Bounds on ground-state correlations in the Kondo–Hubbard model on the diamond lattice at n = 1

Spin-½ electrons move on an infinite three-dimensional lattice with sites A and B in each cell. Each site i also has a localized spin ½, labelled i′. Each cell's bonds, with the far end's cell offset in brackets, are A–B, B–A(1,0,0), B–A(0,1,0), B–A(0,0,1). Each site has four bonds.

  H = −Σ_bonds t T_ij + Σ_sites [(U/2) q_i² + J_K S_i·S_i′],

with T_ij = Σ_σ (c†_iσ c_jσ + h.c.), q_i = n_i − 1 and S_i the spin at i. Here t = 1, U = 3 and J_K = 1. There is n = 1 electron per site, and e is the ground-state energy per site. What can be proved about ⟨q(A000)²⟩ and ⟨S(A000)·S(A000′)⟩ and about other local means, in any ground state averaged over the translations and point symmetries of H? Sites are named by position, so B100 is site B of cell (1,0,0).

Bounds and proved ranges are rounded outwards (lower ends down, upper ends up). Percentages and ratios come from the printed numbers.

Averaging also over spin rotations and the particle–hole symmetry changes none of the means bounded here. The state's expectation values (moments) have the given density, and obey four more kinds of constraint. Minimizing and maximizing a mean over all symmetric moments that do so is a semidefinite program, whose dual certifies the range.

Positivity: ⟨O†O⟩ ≥ 0 for every O on one bond, and for all linear combinations of the following. Operators are taken from windows: those of radius 0 to 2, counted in bonds, around the sites A000 B000 hold 2, 8 and 26 sites. The largest supplies c_i; {b_i, S_i′ c_i}. That of radius 1 supplies S_i; {n_i, n_i², S_i S_i′}; c_i c_i; c†_i c_j; c_i c_j; q_i c_j; S_i c_j; c†_i c_j c_j; S_i S_j; q_i c_l. Here a pair i, j is a bond; l is two bonds from i; b_iσ = (2n_i,−σ − 1)c_iσ. Adjoints and all spin components are included, and an index may be primed. Positivity is also imposed for all O on the sites A000 B000 A001. These involve 804 moments and give e ≥ −1.440.

Energy: a ground state lies below every trial state. Uncorrelated sites, filled at random so as to minimize just the on-site terms, have energy −0.75. A Fermi sea among frozen local spins (hardly any net spin) gives e ≤ −1.174. Separate rods holding 5/8 of the bonds, in matrix-product states of bond dimension 50, give e ≤ −1.094. So the moments' energy is held below −1.174.

Stationarity: ⟨[H, O]⟩ = 0 for every number-conserving O. A search among O of low degree gave nine independent equations with no new moments, raising the bound to −1.437.

Stability: the state is a ground state of H − μN for some chemical potential μ, so ⟨O†[H − μN, O]⟩ ≥ 0. This is imposed for linear combinations of one-site operators from the window of radius 1. Particle–hole symmetry allows μ = 0, so they may add or remove particles. For Hermitian O it is the sum rule ⟨[O, [H, O]]⟩ ≥ 0:
  O = q(A000) gives 4⟨T(A000,B000)⟩ ≥ 0;
  O = Sᶻ(A000) gives −(2/3)⟨S(A000)·S(A000′)⟩ + ⟨T(A000,B000)⟩ ≥ 0.

The table has the proved ranges as constraints are added, and then as some are weakened again.
constraints | ⟨q(A000)²⟩ | ⟨S(A000)·S(A000′)⟩ | seconds
single bonds and energy | 0.008 to 0.890 | −0.741 to 0.239 | 0.1
positivity and energy | 0.051 to 0.523 | −0.688 to 0.082 | 13
+ stationarity | 0.113 to 0.464 | −0.636 to 0.065 | 12
+ stability | 0.114 to 0.462 | −0.634 to −0.071 | 10
no energy ceiling | 0.068 to 0.496 | −0.638 to −0.065 | 11
no energy ceiling and no stability | 0.000 to 1.000 | −0.649 to 0.250 | 9
For ⟨q(A000)²⟩, stationarity narrows the range by 26%. With no ceiling it is 1.2 times as wide, and there stability cuts 57% of the range. For ⟨S(A000)·S(A000′)⟩, stationarity narrows the range by 9.0%, and stability then narrows it by 20%. The ceiling adds little. Without it stability cuts 36% of the range.

With all constraints, and P_ij = c†_i↑ c†_i↓ c_j↓ c_j↑ + h.c., the proved ranges are these, beside uncertified values.
mean | bonds apart | proved range | best trial state
⟨q(A000)²⟩ | 0 | 0.114 to 0.462 | 0.340
⟨T(A000,B000)⟩ | 1 | 0.361 to 0.913 | 0.771
⟨S(A000)·S(A000′)⟩ | 0 | −0.634 to −0.071 | −0.141
⟨S(A000)·S(B000)⟩ | 1 | −0.257 to 0.059 | −0.136
⟨S(A000′)·S(B000′)⟩ | 1 | −0.369 to 0.247 | −0.250
⟨S(A000)·S(A001)⟩ | 2 | −0.156 to 0.195 | 0.080
⟨S(A000′)·S(A001′)⟩ | 2 | −0.247 to 0.250 | 0.250
⟨q(A000) q(B000)⟩ | 1 | −0.187 to 0.070 | −0.074
⟨q(A000) q(A001)⟩ | 2 | −0.088 to 0.152 | −0.001
⟨P(A000,B000)⟩ | 1 | −0.046 to 0.148 | 0.074

The sign of the spin correlation is antiferromagnetic for ⟨S(A000)·S(A000′)⟩, and left open for ⟨S(A000)·S(B000)⟩, ⟨S(A000′)·S(B000′)⟩, ⟨S(A000)·S(A001)⟩ and ⟨S(A000′)·S(A001′)⟩. The energy itself is known to 62% of the 0.424 gained over the uncorrelated sites: −1.437 ≤ e ≤ −1.174.